Frustrating spins 2 on an edge-capped tetrahedron

All 5 sites have spin s = 2. H = Σ J Sᵢ·Sⱼ over 8 bonds:
J = 1 on 1–2, 1–4, 2–3, 2–5, 3–4
J = x on 1–3, 1–5, 2–4
As x rises from 0, bound the first point x* at which the ground state's total spin changes.

Bounds are rounded outwards (lower ones down, upper ones up), and the intercepts and slopes of the states' lines are rounded up. Percentages come from the printed bounds.

Write H = A + xB. For x ≤ 0, Lieb–Mattis applies to the sublattices {1,3,5} and {2,4}, of spins 3×2 = 6 and 2×2 = 4, so S = 2. Let E be the lowest energy with S = 2, and F that of the other 10 sectors. Certified diagonalization (<0.1 s) gives, at x = 0:
S | multiplets | energy ≥ | slope ⟨B⟩ ≤
0 | 16 | −19.083 | 5.934
1 | 45 | −21.406 | 8.435
2 | 65 | −23.702 | 11.647
3 | 70 | −21.565 | 11.284
4 | 64 | −18.563 | 11.024
5 | 51 | −14.633 | 10.901
The 5 sectors left out have energy ≥ −9.730.

Split B into solvable pieces, with S(…) summing spins:
  S₁·S(3,5) ≥ −2×(4 + 1) = −10
  S₂·S₄ ≥ −2×(2 + 1) = −6
So B ≥ −10 − 6 = −16. By Weyl, F ≥ −21.565 − 16x while E's state at x = 0 gives E ≤ −23.701 + 11.647x, so x* ≥ 2.136/27.647 ≥ 0.0772.

E and F are concave, so they lie above their chords and below their states' lines ⟨A⟩ + x⟨B⟩. The spin holds while one of E's lines is under F's chords, and has changed once one of F's lines is under E's chords.
x = 2: E ≥ −34.909 with line −4.332 − 15.287x, and F ≥ −33.576 (S = 1) with line −5.128 − 14.223x.
  −23.701 + 11.647x minus F's chord is −2.136 at 0 and 33.169 at 2, so x* ≥ 2×2.136/35.305 ≥ 0.12.
x = 1: E ≥ −20.001 with line −5.999 − 13.999x, and F ≥ −20.001 (S = 1) with line −7.999 − 11.999x.
  −23.701 + 11.647x minus F's chord is −2.136 at 0 and 7.947 at 1, so x* ≥ 1×2.136/10.083 ≥ 0.21.
x = 0.5: E ≥ −18.13 with line −23.025 + 9.791x, and F ≥ −17.967 (S = 1) with line −20.335 + 4.739x.
  [0, 0.5] is safe: at worst, at 0.5, −18.129 < −17.967.
  −23.025 + 9.791x minus F's chord is −0.1625 at 0.5 and 6.767 at 1, so x* ≥ 0.5 + 0.5×0.1625/6.9295 ≥ 0.51.
x = 0.8: E ≥ −17.423 with line −9.118 − 10.379x, and F ≥ −17.926 (S = 1) with line −11.951 − 7.466x.
  −11.951 − 7.466x minus E's chord is 2.446 at 0.5 and −0.5008 at 0.8, so x* ≤ 0.5 + 0.3×2.446/2.9468 ≤ 0.75.
x = 0.6: E ≥ −17.2584 with line −21.5627 + 7.1741x, and F ≥ −17.5769 (S = 1) with line −19.2781 + 2.8356x.
  −23.025 + 9.791x minus F's chord is −0.1625 at 0.5 and 0.4265 at 0.6, so x* ≥ 0.5 + 0.1×0.1625/0.589 ≥ 0.527.
  −20.335 + 4.739x minus E's chord is 0.1645 at 0.5 and −0.2332 at 0.6, so x* ≤ 0.5 + 0.1×0.1645/0.3977 ≤ 0.542.
x = 0.535: E ≥ −17.7973 with line −22.7047 + 9.1729x, and F ≥ −17.8096 (S = 1) with line −20.0647 + 4.2154x.
  −22.7047 + 9.1729x minus F's chord is −0.15125 at 0.5 and 0.0124015 at 0.535, so x* ≥ 0.5 + 0.035×0.15125/0.1636515 ≥ 0.5323.
  −20.0647 + 4.2154x minus E's chord is 0.173 at 0.5 and −0.012161 at 0.535, so x* ≤ 0.5 + 0.035×0.173/0.185161 ≤ 0.5328.

So 0.5323 ≤ x* ≤ 0.5328. The width is 0.094% of the lower end, and Weyl's bound reached 15% of that end. To first order in x, S = 1 would cross at (−21.406 + 23.702)/(11.647 − 8.435) ≈ 0.715. Classical spins start to cant near 0.460. Further diagonalization finds a ground state with S = 1 at x = 0.534; S = 1 or 2 (tied to rounding) at x = 1; S = 2 at x = 1.5, 2, 3, 5 and 10.